Frustrating spins 1 on a vertex-sharing pair of tetrahedra

All 7 sites have spin s = 1. H = Σ J Sᵢ·Sⱼ over 12 bonds:
J = 4 on 1–4, 2–4, 3–4, 5–6, 6–7
J = 1 on 4–6
J = x on 1–2, 1–3, 2–3, 4–5, 4–7, 5–7
As x rises from 0, bound the first point x* at which the ground state's total spin changes.

Bounds are rounded outwards (lower ones down, upper ones up), and the intercepts and slopes of the states' lines are rounded up. Percentages come from the printed bounds.

Write H = A + xB. For x ≤ 0, Lieb–Mattis applies to the sublattices {1,2,3,6} and {4,5,7}, of spins 4×1 = 4 and 3×1 = 3, so S = 1. Let E be the lowest energy with S = 1, and F that of the other 7 sectors. Certified diagonalization (<0.1 s) gives, at x = 0:
S | multiplets | energy ≥ | slope ⟨B⟩ ≤
0 | 36 | −24.583 | 2.653
1 | 91 | −28.577 | 5.643
2 | 105 | −28.270 | 4.771
3 | 84 | −27.770 | 3.328
4 | 49 | −20.457 | 3.321
The 3 sectors left out have energy ≥ −9.242.

Split B into solvable pieces, with S(…) summing spins:
  0.5 S(1,2,3)² ≥ 0
  0.5 S(4,5,7)² ≥ 0
Subtract the squares' s(s+1) terms, 3×2 = 6. So B ≥ −6. By Weyl, F ≥ −28.27 − 6x while E's state at x = 0 gives E ≤ −28.576 + 5.643x, so x* ≥ 0.306/11.643 ≥ 0.0262.

E and F are concave, so they lie above their chords and below their states' lines ⟨A⟩ + x⟨B⟩. The spin holds while one of E's lines is under F's chords, and has changed once one of F's lines is under E's chords. A coarse scan first finds the spin changed at x = 0.5, so start there.
x = 0.5: E ≥ −25.771 with line −28.56 + 5.58x, and F ≥ −26.191 (S = 3) with line −27.687 + 2.995x.
  −28.576 + 5.643x minus F's chord is −0.306 at 0 and 0.4365 at 0.5, so x* ≥ 0.5×0.306/0.7425 ≥ 0.20.
  −27.687 + 2.995x minus E's chord is 0.89 at 0 and −0.4185 at 0.5, so x* ≤ 0.5×0.89/1.3085 ≤ 0.35.
x = 0.3: E ≥ −26.89 with line −28.57 + 5.607x, and F ≥ −26.86 (S = 2) with line −28.247 + 4.63x.
  [0, 0.3] is safe: at worst, at 0.3, −26.887 < −26.860.
  −28.57 + 5.607x minus F's chord is −0.0279 at 0.3 and 0.4245 at 0.5, so x* ≥ 0.3 + 0.2×0.0279/0.4524 ≥ 0.312.
  −28.247 + 4.63x minus E's chord is 0.032 at 0.3 and −0.161 at 0.5, so x* ≤ 0.3 + 0.2×0.032/0.193 ≤ 0.334.
x = 0.34: E ≥ −26.665 with line −28.5691 + 5.6009x, and F ≥ −26.6777 (S = 3) with line −27.7305 + 3.0966x.
  −28.5691 + 5.6009x minus F's chord is −0.02883 at 0.3 and 0.012906 at 0.34, so x* ≥ 0.3 + 0.04×0.02883/0.041736 ≥ 0.3276.
  −28.247 + 4.63x minus E's chord is 0.032 at 0.3 and −0.0078 at 0.34, so x* ≤ 0.3 + 0.04×0.032/0.0398 ≤ 0.3322.
x = 0.33: E ≥ −26.721 with line −28.5696 + 5.6022x, and F ≥ −26.7204 (S = 2) with line −28.2432 + 4.6148x.
  [0.3, 0.33] is safe: at worst, at 0.33, −26.7208 < −26.7204.
  −28.5696 + 5.6022x minus F's chord is −0.000474 at 0.33 and 0.012848 at 0.34, so x* ≥ 0.33 + 0.01×0.000474/0.013322 ≥ 0.3303.
  −28.2432 + 4.6148x minus E's chord is 0.000684 at 0.33 and −0.009168 at 0.34, so x* ≤ 0.33 + 0.01×0.000684/0.009852 ≤ 0.3307.

So 0.3303 ≤ x* ≤ 0.3307. The width is 0.12% of the lower end, and Weyl's bound reached 7.9% of that end. To first order in x, S = 3 would cross at (−27.77 + 28.577)/(5.643 − 3.328) ≈ 0.349. Classical spins start to cant near 0.444. Further diagonalization finds a ground state with S = 2 at x = 0.332; S = 3 at x = 0.5 and 1; S = 2 at x = 1.5 and 2; S = 1 at x = 3; S = 0 at x = 5; S = 1 at x = 10.